Charge transfer with four strictly correlated electrons on 9 sites of a simple cubic lattice

A finite lattice model has four electrons, at most one per site. The sites are A (0,0,0), B (0,1,0), C (1,1,0), D (4,0,0), E (3,1,0), F (4,1,0), G (4,0,1), H (3,1,1), J (4,1,1). The screened pair energy 100 exp(−r/3)/r is rounded to w = 72, 44, 32, 26, 21, 12, 11, 10, 7, 6, 6 at squared distances r² = 1, 2, 3, 4, 5, 9, 10, 11, 16, 17, 18. For 0 ≤ x ≤ 0.8 the mean occupations are ρ = A x, B 0.9 − x, C 0.8 − x, D x, E 0.5, F 0.5, G 1 − x, H x, J 0.3. A plan is a mixture of configurations (lists of occupied sites) with these means, and V(x) is the least mean repulsion of any plan.

The pair energies are
   B  C  D  E  F  G  H  J
A 72 44  7 11  6  6 10  6
B    72  6 12  7  6 11  6
C       11 26 12 10 21 11
D          44 72 72 32 44
E             72 32 72 44
F                44 44 72
G                   44 72
H                      72

Lower bounds. For a potential u on the sites, let c be the least of repulsion minus summed u over the 126 configurations. Averaging over a plan gives V(x) ≥ c + Σ u_i ρ_i(x), a line of slope u_A + u_D + u_H − u_B − u_C − u_G. Each u below is optimal at the stated x, and a configuration that attains c is in brackets.
1. At x = 0, u = (0, 29, 52, 37, 59, 52, 53, 53, 66) has c = 129 − 164 = −35 (ACEG) and Σuρ = 196 − 44x, so V ≥ 161 − 44x.
2. At x = 0.8, u = (0, 0, 21, 137, 138, 133, 120, 152, 132) has c = 176 − 427 = −251 (ADEH) and Σuρ = 311.9 + 148x, so V ≥ 60.9 + 148x.
3. Lines 1 and 2 cross at x ≈ 0.52, where u = (0, 2, 21, 54, 71, 66, 38, 54, 33) has c = 125 − 129 = −4 (ACDH) and Σuρ = 135 + 47x, so V ≥ 131 + 47x.
4. Lines 1 and 3 cross at x ≈ 0.33, where u = (0, 29, 48, 62, 70, 63, 50, 53, 34) has c = 129 − 168 = −39 (ACEG) and Σuρ = 191.2 − 12x, so V ≥ 152.2 − 12x.
5. Lines 2 and 3 cross at x ≈ 0.69, where u = (0, 0, 21, 68, 72, 67, 51, 55, 35) has c = 125 − 144 = −19 (ACDH) and Σuρ = 147.8 + 51x, so V ≥ 128.8 + 51x.
6. Lines 1 and 4 cross at x ≈ 0.28, where u = (0, 29, 48, 62, 69, 62, 78, 53, 62) has c = 129 − 195 = −66 (ACEG) and Σuρ = 226.6 − 40x, so V ≥ 160.6 − 40x.
7. Lines 3 and 4 cross at x ≈ 0.36, where u = (0, 2, 21, 51, 70, 63, 38, 53, 33) has c = 125 − 125 = 0 (ACDH) and Σuρ = 133 + 43x, so V ≥ 133 + 43x.
8. Lines 3 and 5 cross at x = 0.55, where u = (0, 1, 21, 67, 72, 67, 50, 55, 34) has c = 125 − 143 = −18 (ACDH) and Σuρ = 147.4 + 50x, so V ≥ 129.4 + 50x.
9. Lines 4 and 7 cross at x ≈ 0.35, where u = (0, 28, 47, 62, 70, 63, 49, 53, 33) has c = 125 − 162 = −37 (ACDH) and Σuρ = 188.2 − 9x, so V ≥ 151.2 − 9x.

Upper bounds. At both ends, and wherever the highest line changes, a plan attains it:
x = 0: 0.5 BCFG + 0.2 BCEG + 0.2 BEGJ + 0.1 CEGJ costs 0.5·151 + 0.2·158 + 0.2·172 + 0.1·195 = 161.
Lines 1 and 6, x = 0.4/4 = 0.1: 0.4 BCFG + 0.2 BEGJ + 0.1 ACEG + 0.1 BCEG + 0.1 BDEJ + 0.1 CFGH costs 0.4·151 + 0.2·172 + 0.1·129 + 0.1·158 + 0.1·156 + 0.1·175 = 156.6.
Lines 6 and 4, x = 8.4/28 = 0.3: 0.3 BDEJ + 0.2 ACEG + 0.2 BFGH + 0.1 ACFG + 0.1 BCFG + 0.1 CFGH costs 0.3·156 + 0.2·129 + 0.2·156 + 0.1·122 + 0.1·151 + 0.1·175 = 148.6.
Lines 4 and 9, x = 1/3: 0.3 BDEJ + 0.2 BFGH + 1/6 ACEG + 1/6 ACFG + 0.1 CFGH + 1/30 BCDH + 1/30 BEFG costs 0.3·156 + 0.2·156 + (1/6)·129 + (1/6)·122 + 0.1·175 + (1/30)·153 + (1/30)·173 = 148.2.
Lines 9 and 7, x = 18.2/52 = 0.35: 0.3 BDEJ + 0.2 BFGH + 0.15 ACEG + 0.15 ACFG + 0.1 CFGH + 0.05 ACDH + 0.05 BEFG costs 0.3·156 + 0.2·156 + 0.15·129 + 0.15·122 + 0.1·175 + 0.05·125 + 0.05·173 = 148.05.
Lines 7 and 3, x = 2/4 = 0.5: 0.3 BDEJ + 0.2 ACDH + 0.2 AEFG + 0.1 AFGH + 0.1 BFGH + 0.1 CFGH costs 0.3·156 + 0.2·125 + 0.2·171 + 0.1·154 + 0.1·156 + 0.1·175 = 154.5.
Lines 3 and 8, x = 1.6/3 = 8/15: 0.3 BDEJ + 0.2 AFGH + 1/6 ACDH + 1/6 AEFG + 0.1 CFGH + 1/30 BDEH + 1/30 BDFH costs 0.3·156 + 0.2·154 + (1/6)·125 + (1/6)·171 + 0.1·175 + (1/30)·177 + (1/30)·172 = 2341/15.
Lines 8 and 5, x = 0.6: 0.3 BDEJ + 0.2 AFGH + 0.1 ACDH + 0.1 ADEH + 0.1 ADFH + 0.1 AEFG + 0.1 CFGH costs 0.3·156 + 0.2·154 + 0.1·125 + 0.1·176 + 0.1·171 + 0.1·171 + 0.1·175 = 159.4.
Lines 5 and 2, x = 67.9/97 = 0.7: 0.2 ADEH + 0.2 ADFH + 0.2 AFGH + 0.2 BDEJ + 0.1 ADEJ + 0.1 CFGH costs 0.2·176 + 0.2·171 + 0.2·154 + 0.2·156 + 0.1·156 + 0.1·175 = 164.5.
x = 0.8: 0.3 ADFH + 0.2 ADEH + 0.2 AFGH + 0.1 ADEJ + 0.1 BDEJ + 0.1 DEHJ costs 0.3·171 + 0.2·176 + 0.2·154 + 0.1·156 + 0.1·156 + 0.1·308 = 179.3.
Mixing neighbouring plans attains it in between, so V is exact throughout. Its greatest sag below its end-to-end chord is 20.96, and relative to that the largest gap was 83% with 2 lines, 8.3% with 3, 3.3% with 4 or 5, 2.7% with 6, 0.24% with 7 and 0.23% with 8.

At a kink two potentials are optimal, so their difference stops a combination of counts n from fluctuating:
x | slope | in every optimal plan
0.1 | −44 → −40 | 25n(DG) + 10n(EF) − 4n(CJ) = 31, and also n(CJ) = 1
0.3 | −40 → −12 | n(EF) − 28n(GJ) = −27
1/3 | −12 → −9 | n(BCGJ) = 2
0.35 | −9 → 43 | 26n(BC) + 11n(DG) = 37
0.5 | 43 → 47 | 3n(DF) + n(EH) = 4
8/15 | 47 → 50 | 12n(D) + 11n(G) − n(AC) − 2n(B) = 10
0.6 | 50 → 51 | n(DGJ) − n(B) = 1
0.7 | 51 → 148 | 97n(HJ) + 69n(DG) + 66n(EF) = 232, and also n(HJ) = 1
For any bias b between 51 and 148, V(x) − bx is least at x = 0.7.